Partition function of an Ising ferromagnet on the complete bipartite graph K(4,4)

Spins σ = ±1 on sites a to h have H = −ΣJσσ′ over 16 bonds.
J = 1: ae, af, ag, ah, be, bf, bg, bh, ce, cf, cg, ch, de, df, dg, dh
Bound ln Z at kT = 3.

Bounds are rounded outwards (lower ones down, upper ones up), and the gaps between them come from the printed numbers.

As a trial state, keep only the tree ag, bf, ce, cf, cg, ch, de. Correlations multiply along it, with t = tanh(1/3) = 0.3215, so the other bonds' J⟨σσ⟩ are: ae via gc, t³; af via gc, t³; ah via gc, t³; be via fc, t³; bg via fc, t³; bh via fc, t³; df via ec, t³; dg via ec, t³; dh via ec, t³. Gibbs–Bogoliubov adds (9t³)/T to 8 ln 2 + 7 ln cosh(1/3), so ln Z ≥ 6.026. Retuning the tree's correlations gives 6.428, with cg moving most, to 0.91.

If a random tree contains each bond with probability ρ, then H is the mean of tree models with couplings J/ρ, and convexity bounds ln Z from above. With the three trees
ae, ah, bf, bg, bh, cg, dg
af, be, ce, cf, cg, de, dh
af, ag, ah, bg, ch, de, df
equally likely, ln Z ≤ 8 ln 2 + (11/3) ln cosh(1) + (10/3) ln cosh(1/2) ≤ 7.537. Over all 4,096 spanning trees, ρ is the effective resistance: 7/16 on every bond. That gives 7.407.

Any n sites can hold Σρ ≤ n − 1, and within that limit the best ρ evens out |J|/ρ. The densest part is the whole graph, with Σ|J| = 16 for seven tree bonds. So ln Z ≤ 8 ln 2 + 7 ln cosh(16/21) ≤ 7.407, whatever the signs.

Splitting Z by the relative signs of some spins merges them into one, which feels the sum of their fields. Each line bounds one branch's ln Z with its own best ρ, after any constant ΣJσσ′/T among the merged spins.
a = b: field 2e + 2f + 2g + 2h; 7 ln 2 + 6 ln cosh(8/9) ≤ 6.9635
a = −b: field 0; 7 ln 2 + 5 ln cosh(8/15) ≤ 5.5318
a = b = c: field 3e + 3f + 3g + 3h; 6 ln 2 + 5 ln cosh(16/15) ≤ 6.5862
a = b = −c: field e + f + g + h; 6 ln 2 + 5 ln cosh(8/15) ≤ 4.8387
a = −b = c: field e + f + g + h; 6 ln 2 + 5 ln cosh(8/15) ≤ 4.8387
a = −b = −c: field −e − f − g − h; 6 ln 2 + 5 ln cosh(8/15) ≤ 4.8387
a = b = c = d: field 4e + 4f + 4g + 4h; 5 ln 2 + 4 ln cosh(4/3) ≤ 6.2952
a = b = c = −d: field 2e + 2f + 2g + 2h; 5 ln 2 + 4 ln cosh(2/3) ≤ 4.2957
a = b = −c = d: field 2e + 2f + 2g + 2h; 5 ln 2 + 4 ln cosh(2/3) ≤ 4.2957
a = b = −c = −d: field 0; 5 ln 2 ≤ 3.4658
a = −b = c = d: field 2e + 2f + 2g + 2h; 5 ln 2 + 4 ln cosh(2/3) ≤ 4.2957
a = −b = c = −d: field 0; 5 ln 2 ≤ 3.4658
a = −b = −c = d: field 0; 5 ln 2 ≤ 3.4658
a = −b = −c = −d: field −2e − 2f − 2g − 2h; 5 ln 2 + 4 ln cosh(2/3) ≤ 4.2957
The table sums Z over the branches, giving each its own retuned tree for the lower bound. The spins are picked greedily for the upper bound, in an untimed search. Gaps are relative to ln Z − 8 ln 2, which by enumeration is 1.292.
spins merged | ln Z ≥ | ln Z ≤ | gap | time
ab | 6.728 | 7.178 | 35% | 0.06 s
abc | 6.767 | 7.007 | 19% | 0.1 s
abcd | 6.836 | 6.837 | 0.077% | <0.01 s

Of 36 rings of 4 bonds, none is frustrated. Enumeration gives the levels −16 (×2), −8 (×16), −4 (×32), 0 (×156), … and ln Z = 6.837. Bethe's choice ρ = 1 gives 6.418, which the bounds already show to be too low. At other temperatures, without branching, ln Z is bounded as follows.
T | tree ≥ | exact | reweighted ≤
12 | 5.56 | 5.60 | 5.68
6 | 5.65 | 5.79 | 6.05
3/2 | 11.38 | 11.40 | 11.69
3/4 | 22.02 | 22.03 | 22.05